Density-matrix bounds for GeCl as its bond stretches, (5e, 5o)

The bond length is set to r = 1.9, 2.19, 2.6, 3.2, 3.7, 4.4 and 5.5 Å. At each point H is the Coulomb Hamiltonian of 5 electrons in the 5 natural orbitals of a ²B₂ CASSCF/cc-pVDZ solution, with 22 inner orbitals (11 a₁, 1 a₂, 5 b₁, 5 b₂) kept full. This finite model is defined by its integrals in double precision, and its lower bounds say nothing about the continuum.

Orbitals at 2.19 Å (C2v labels; main atomic weights):
1 (a₁): σ; Cl 3p 72%, Ge 4p 15%
2 (a₁): σ on Ge; Ge 4s 83%, Ge 4p 13%
3 (b₂), 4 (b₁): Ge 4pπ
5 (a₁): σ*; Ge 4p 56%, Cl 3p 14%, non-valence 21%

E(r) is H's lowest doublet eigenvalue, in millihartree (mEh) from −2534.854 hartree. The correlation energy will mean its depth below Φ, the high-spin determinant of these orbitals with most weight in that state. How do the lower bounds hold up along this path, and what do they prove about its shape?

Energy bounds are rounded outwards (lower ones down, upper ones up). The gaps and percentages that follow come from the printed numbers, and are rounded up where marked ≤.

⟨H⟩ is linear in the one- and two-electron density matrices (the moments), so its minimum under conditions that every state obeys is a lower bound, here certified in interval arithmetic. The minimizing moments are called the optimum. With annihilators a, occupations n = a†a and their total N, ⟨B†B⟩ ≥ 0 for any linear combination B of monomials aa (D), a†a† (Q) or a†a (G). For aaa (T1) or a†aa (T2), the three-electron terms cancel in ⟨B†B + BB†⟩ ≥ 0. With S_z = S = 1/2, the sum rules are ⟨X(N↑ − 3)⟩ = ⟨X(N↓ − 2)⟩ = ⟨XS₊⟩ = 0 for X = 1 or a†a.

Full CI gives the trial state Ψ (²B₂), which is numerically exact, so the gaps below are the lower bounds' own slack.
r | natural occupations | weight of Φ | correlation energy | E ≤
1.9 Å | 2.00 1.94 1.00 0.04 0.02 | 0.97 | 24.4 | 14.333
2.19 Å | 2.00 1.94 1.00 0.04 0.02 | 0.97 | 25.5 | −25.274
2.6 Å | 1.97 1.95 1.00 0.04 0.04 | 0.96 | 30.4 | −6.149
3.2 Å | 1.96 1.88 1.00 0.12 0.04 | 0.92 | 43.2 | 43.067
3.7 Å | 1.96 1.65 1.00 0.35 0.04 | 0.78 | 73.7 | 71.013
4.4 Å | 1.97 1.24 1.00 0.76 0.03 | 0.51 | 135 | 83.358
5.5 Å | 1.97 1.05 1.00 0.95 0.03 | 0.39 | 184 | 85.609
At 4.4 Å and 5.5 Å, Φ is a poor reference. It may lie well above the Hartree–Fock determinant, which would make the relative gaps there look smaller.

Lower bounds, with each gap as a share of the correlation energy:
r | DQ | DQG | DQG+T1 | DQG+T1+T2
1.9 Å | 7.90 (26%) | 13.977 (1.5%) | 14.321 (0.049%) | 14.332 (≤ 0.0041%)
2.19 Å | −35.03 (38%) | −26.191 (3.6%) | −25.303 (0.11%) | −25.275 (≤ 0.0040%)
2.6 Å | −19.48 (44%) | −7.032 (2.9%) | −6.194 (0.15%) | −6.150 (≤ 0.0033%)
3.2 Å | 28.02 (35%) | 42.041 (2.4%) | 42.980 (0.20%) | 43.065 (≤ 0.0047%)
3.7 Å | 56.03 (20%) | 69.493 (2.1%) | 70.882 (0.18%) | 71.012 (≤ 0.0014%)
4.4 Å | 70.00 (9.9%) | 81.04 (1.7%) | 83.318 (0.030%) | 83.357 (≤ 0.00075%)
5.5 Å | 73.75 (6.4%) | 83.30 (1.3%) | 85.607 (≤ 0.0011%) | 85.608 (≤ 0.00055%)
mean seconds | 0.09 | 0.2 | 0.3 | 0.9

Next is the DQG optimum, uncertified. An eigenvalue is the least value of a condition's mean square over B with coefficients of norm 1 (– if above −10⁻⁵).
r | DQG gap | largest difference from Ψ's occupations | T1 eigenvalue | T2 eigenvalue | gap closed by T1
1.9 Å | 0.356 | 0.0019 | −0.00094 | −0.0017 | 97%
2.19 Å | 0.917 | 0.0059 | −0.0043 | −0.0064 | 97%
2.6 Å | 0.883 | 0.0053 | −0.0041 | −0.0059 | 95%
3.2 Å | 1.026 | 0.0082 | −0.0056 | −0.0087 | 92%
3.7 Å | 1.520 | 0.020 | −0.011 | −0.017 | 91%
4.4 Å | 2.318 | 0.011 | −0.015 | −0.021 | 98%
5.5 Å | 2.309 | 0.012 | −0.015 | −0.021 | 99.9%

At 2.19 Å, Ψ has the leading weights |22100⟩ 0.966, |20120⟩ 0.020, |21101⟩ 0.0060 (digits are occupations of that point's natural orbitals, in order). The DQG optimum violates T1, for example on orbitals 2 [σ on Ge], 3, 4 [Ge 4pπ] and 5 [σ*]. Take B₁ = a₃↑a₂↓a₂↑, B₂ = a₅↑a₃↓a₂↑ and B₃ = a₄↓a₄↑a₃↑, with {B₂†, B₃} = 0 (braces are anticommutators).
rounded mean of | Ψ | DQG
{B₁†, B₁} = n₂↑n₂↓n₃↑ + (1−n₂↑)(1−n₂↓)(1−n₃↑) = 1 − n₂↑ − n₂↓ − n₃↑ + n₂↑n₂↓ + n₂↑n₃↑ + n₂↓n₃↑ | 0.9670 | 0.9703
{B₂†, B₂} = n₂↑n₃↓n₅↑ + (1−n₂↑)(1−n₃↓)(1−n₅↑) | 0.0245 | 0.0220
{B₃†, B₃} = n₃↑n₄↑n₄↓ + (1−n₃↑)(1−n₄↑)(1−n₄↓) | 0.0246 | 0.0213
{B₁†, B₂} = [n₂↑ + (1−n₂↑)]a†₂↓a†₃↑a₅↑a₃↓ = a†₂↓a†₃↑a₅↑a₃↓ | 0.0619 | 0.0644
{B₁†, B₃} = [n₃↑ + (1−n₃↑)]a†₂↑a†₂↓a₄↓a₄↑ = a†₂↑a†₂↓a₄↓a₄↑ | −0.1396 | −0.1424
For B = B₁ − 2B₂ + 5B₃, the last column gives ⟨B†B + BB†⟩ = 0.9703 + 4×0.0220 + 25×0.0213 − 4×0.0644 − 10×0.1424 = −0.0908, against 0.0364 in Ψ. Alone, this 3×3 block gives E ≥ −25.954, closing 26% of the gap.

That optimum also violates T2, for example on orbitals 2 [σ on Ge], 3, 4 [Ge 4pπ] and 5 [σ*]. Take B₁ = a†₄↓a₃↑a₂↓, B₂ = a†₄↓a₅↑a₃↓ and B₃ = a†₂↑a₄↑a₃↑, with {B₂†, B₃} = 0.
rounded mean of | Ψ | DQG
{B₁†, B₁} = n₂↓n₃↑(1−n₄↓) + (1−n₂↓)(1−n₃↑)n₄↓ = n₄↓ + n₂↓n₃↑ − n₂↓n₄↓ − n₃↑n₄↓ | 0.9683 | 0.9694
{B₂†, B₂} = n₃↓(1−n₄↓)n₅↑ + (1−n₃↓)n₄↓(1−n₅↑) | 0.0245 | 0.0241
{B₃†, B₃} = (1−n₂↑)n₃↑n₄↑ + n₂↑(1−n₃↑)(1−n₄↑) | 0.0245 | 0.0212
{B₁†, B₂} = [(1−n₄↓) + n₄↓]a†₂↓a†₃↑a₅↑a₃↓ = a†₂↓a†₃↑a₅↑a₃↓ | 0.0619 | 0.0644
{B₁†, B₃} = −[n₃↑ + (1−n₃↑)]a†₂↑a†₂↓a₄↓a₄↑ = −a†₂↑a†₂↓a₄↓a₄↑ | 0.1396 | 0.1424
For B = B₁ − 2B₂ − 5B₃, the last column gives ⟨B†B + BB†⟩ = 0.9694 + 4×0.0241 + 25×0.0212 − 4×0.0644 − 10×0.1424 = −0.0858, against 0.0352 in Ψ. Alone, this 3×3 block gives E ≥ −26.051, closing 15% of the gap.

At 4.4 Å, where the DQG gap is largest in mEh, Ψ has the leading weights |22100⟩ 0.507, |20120⟩ 0.273, |21110⟩ 0.203. The DQG optimum violates T1, for example on orbitals 1 [Ge 4sσ], 2 [σ], 4 [σ*] and 5 [Ge 4pπ]. Take B₁ = a₅↓a₂↓a₁↑ and B₂ = a₅↓a₄↑a₁↓.
rounded mean of | Ψ | DQG
{B₁†, B₁} = n₁↑n₂↓n₅↓ + (1−n₁↑)(1−n₂↓)(1−n₅↓) = 1 − n₁↑ − n₂↓ − n₅↓ + n₁↑n₂↓ + n₁↑n₅↓ + n₂↓n₅↓ | 0.000 | 0.007
{B₂†, B₂} = n₁↓n₄↑n₅↓ + (1−n₁↓)(1−n₄↑)(1−n₅↓) | 0.000 | 0.001
{B₁†, B₂} = [n₅↓ + (1−n₅↓)]a†₁↑a†₂↓a₄↑a₁↓ = a†₁↑a†₂↓a₄↑a₁↓ | 0.000 | −0.013
In the last column the cross term's size exceeds the Cauchy–Schwarz limit √(0.007×0.001) = 0.003. For B = B₁ + B₂, ⟨B†B + BB†⟩ = 0.007 + 0.001 − 2×0.013 = −0.018, against 0.000 in Ψ. Alone, this 2×2 block gives E ≥ 81.897, closing 37% of the gap.

That optimum also violates T2, for example on orbitals 1 [Ge 4sσ], 2 [σ], 4 [σ*] and 5 [Ge 4pπ]. Take B₁ = a†₄↑a₅↓a₁↑ and B₂ = a†₂↓a₅↓a₁↓.
rounded mean of | Ψ | DQG
{B₁†, B₁} = n₁↑(1−n₄↑)n₅↓ + (1−n₁↑)n₄↑(1−n₅↓) = n₄↑ − n₁↑n₄↑ + n₁↑n₅↓ − n₄↑n₅↓ | 0.000 | 0.008
{B₂†, B₂} = n₁↓(1−n₂↓)n₅↓ + (1−n₁↓)n₂↓(1−n₅↓) | 0.000 | 0.001
{B₁†, B₂} = −[n₅↓ + (1−n₅↓)]a†₁↑a†₂↓a₄↑a₁↓ = −a†₁↑a†₂↓a₄↑a₁↓ | 0.000 | 0.013
In the last column the cross term's size exceeds the Cauchy–Schwarz limit √(0.008×0.001) = 0.003. For B = B₁ − B₂, ⟨B†B + BB†⟩ = 0.008 + 0.001 − 2×0.013 = −0.017, against 0.000 in Ψ. Alone, this 2×2 block gives E ≥ 81.782, closing 32% of the gap.

At 5.5 Å, Ψ has the leading weights |22100⟩ 0.392, |20120⟩ 0.347, |21110⟩ 0.244. The DQG optimum violates T2, for example on orbitals 1 [Ge 4sσ], 2 [σ] and 4 [σ*]. Take B₁ = a†₁↓a₂↑a₁↑ and B₂ = a†₁↓a₄↑a₁↑.
rounded mean of | Ψ | DQG
{B₁†, B₁} = n₁↑(1−n₁↓)n₂↑ + (1−n₁↑)n₁↓(1−n₂↑) = n₁↓ − n₁↑n₁↓ + n₁↑n₂↑ − n₁↓n₂↑ | 0.000 | −0.002
{B₂†, B₂} = n₁↑(1−n₁↓)n₄↑ + (1−n₁↑)n₁↓(1−n₄↑) | 0.000 | −0.003
{B₁†, B₂} = [n₁↑(1−n₁↓) − (1−n₁↑)n₁↓]a†₂↑a₄↑ = (n₁↑ − n₁↓)a†₂↑a₄↑ | 0.000 | −0.008
The last column's −0.003 for B₂ is already impossible, and the cross term makes it worse. For B = B₁ + B₂, ⟨B†B + BB†⟩ = −0.002 − 0.003 − 2×0.008 = −0.021, against 0.000 in Ψ. Alone, this 2×2 block, the better of two tried, gives E ≥ 84.070, closing 33% of the gap.

One point's lower bound and another's upper bound enclose E(5.5 Å) − E(2.19 Å), which the trial energies put at 110.883.
conditions | at least | at most | width over that
DQG | 83.30 − (−25.274) = 108.574 | 85.609 − (−26.191) = 111.8 | 2.9%
DQG+T1 | 85.607 − (−25.274) = 110.881 | 85.609 − (−25.303) = 110.912 | 0.028%
DQG+T1+T2 | 85.608 − (−25.274) = 110.882 | 85.609 − (−25.275) = 110.884 | 0.0018%
DQ proves that 2.19 Å is the lowest of these points in this orbital space.